Bounds on the charge gap of a C₁₂H₁₂ hydrocarbon with one square in the Hubbard model

The molecule is C₁₂H₁₂, with the SMILES C=CC=CC=C1C(=C)C(=C)C1=C. Its 12 carbons, numbered in that order, have one π orbital each, and the 12 bonds are 1–2–…–8, 9–10, 11–12, 6–11, 7–9 and 9–11. The Hamiltonian is H = −Σ tᵢⱼhᵢⱼ + U Σ nᵢ↑nᵢ↓, where hᵢⱼ = Σσ (c†ᵢσ cⱼσ + h.c.) hops along a bond. The hopping tᵢⱼ is 0.9 on 2–3, 4–5, 6–7, 6–11, 7–9 and 9–11, and 1.1 on the other bonds, with U = 2.

E(N) is the lowest energy of this finite lattice model with N π electrons and any spin. We bound Δ = E(13) + E(11) − 2E(12), the model's ionization energy less its electron affinity.

Bounds are rounded outwards (lower ones down, upper ones up). Differences and percentages come from the printed numbers.

The Hückel levels are ±2.3490, ±1.7530, ±1.2365, ±1.1000, ±0.7949 and ±0.3979, so 12 free electrons close a shell below a gap of 0.7958. Atom by atom, the frontier orbitals are (0.35, 0.13, −0.37, −0.24, 0.35, 0.32, −0.14, −0.40, 0.10, 0.27, −0.14, −0.40) at −0.3979 and (0.35, −0.13, −0.37, 0.24, 0.35, −0.32, −0.14, 0.40, −0.10, 0.27, −0.14, 0.40) at 0.3979. The graph is bipartite, so particle–hole symmetry gives E(13) = E(11) + 2.

energy | N = 11 | N = 12 | N = 13 | second difference
free electrons | −14.8647 | −15.2626 | −14.8647 | 0.7958
least interaction energy | 0 | 0 | 2 | 2
best determinant found (upper bounds) | −9.914 | −9.293 | −7.914 | 0.758
Lanczos vector (upper bounds) | −10.750 | −10.283 | −8.750 | 1.066

The Lanczos vectors have spins 1/2, 0 and 1/2. To prove Δ > 0, lower bounds on E(11) and E(13) must add up to more than 2×(−10.283) = −20.566. For each N we minimize ⟨H⟩ over moments for which ⟨A†B⟩ is a positive semidefinite matrix and ⟨A†(Σnᵢ − N)⟩ = 0, averaging over the symmetry (7↔11, 8↔12), and verify the dual solution in interval arithmetic. For N = 11 and 13 every multiplet has a member with total Sᶻ = ½, so that is fixed too. Rung 0 draws A and B from 1, cᵢσ, nᵢ, nᵢ↑nᵢ↓, cᵢ↑cᵢ↓ and the spins Sᵢ, and each later rung adds a family, all together with adjoints, spin-rotated images and i ↔ j.

rung | added | most moments | seconds | E(11) ≥ | E(12) ≥ | E(13) ≥ | Δ ≥ | Δ ≤
0 | – | 648 | 1.8 | −14.865 | −15.263 | −12.865 | −7.164 | 11.026
1 | nᵢ↓cᵢ↑ on the 12 atoms | 932 | 3.6 | −11.302 | −10.690 | −9.302 | −0.038 | 1.880
2 | Sᶻᵢcⱼ↑ + S⁻ᵢcⱼ↓ on the 12 bonds | 1897 | 18 | −10.986 | −10.450 | −8.986 | 0.594 | 1.400
3 | Sᶻᵢcₖ↑ + S⁻ᵢcₖ↓ on the 14 pairs i, k two bonds apart | 3691 | 77 | −10.913 | −10.370 | −8.913 | 0.740 | 1.240

Rung 2 is the first to prove Δ > 0. By the last, 12 electrons are favoured over both 11 and 13 for every chemical potential between −10.283 + 10.913 = 0.630 and −8.913 + 10.283 = 1.370. The last brackets on the three energies are 0.163, 0.087 and 0.163 wide, which makes that on Δ 0.500 wide, or 47% of the trial states' |Δ|.

Rung 2 gives these bounds when it is told less about the sector.

rung 2 with | E(11) ≥ | E(12) ≥ | E(13) ≥ | Δ ≥ | Δ ≤
no condition on Sᶻ | −11.051 | −10.450 | −9.051 | 0.464 | 1.400
only ⟨Σnᵢ⟩ = N | −11.051 | −10.450 | −9.051 | 0.464 | 1.400

These are some of the last rung's uncertified moments, with the symmetry-averaged trial states' in brackets.

moment | N = 11 | N = 12 | N = 13
⟨n₁⟩ | 0.923 (0.926) | 1.000 (1.000) | 1.077 (1.074)
⟨n₂⟩ | 0.951 (0.958) | 1.000 (1.000) | 1.049 (1.042)
⟨n₃⟩ | 0.893 (0.882) | 1.000 (1.000) | 1.107 (1.118)
⟨n₄⟩ | 0.914 (0.915) | 1.000 (1.000) | 1.086 (1.085)
⟨n₅⟩ | 0.883 (0.867) | 1.000 (1.000) | 1.117 (1.133)
⟨n₆⟩ | 0.890 (0.878) | 1.000 (1.000) | 1.110 (1.122)
⟨n₇⟩ | 0.936 (0.941) | 1.000 (1.000) | 1.063 (1.059)
Σ⟨nᵢ↑nᵢ↓⟩ | 1.512 (1.633) | 1.933 (1.992) | 2.512 (2.633)

For other values of U rung 2 gives:

U | E(11) | E(12) | E(13) | Δ ≥ | trial Δ | Δ ≤
1 | [−12.669, −12.589] | [−12.576, −12.520] | [−11.669, −11.589] | 0.702 | 0.862 | 0.974
4 | [−8.722, −8.184] | [−7.500, −7.153] | [−4.722, −4.184] | 0.862 | 1.938 | 2.632
8 | [−6.492, −5.694] | [−4.535, −4.148] | [1.508, 2.306] | 3.312 | 4.908 | 5.682
16 | [−4.899, −4.050] | [−2.429, −2.173] | [11.101, 11.950] | 10.548 | 12.246 | 12.758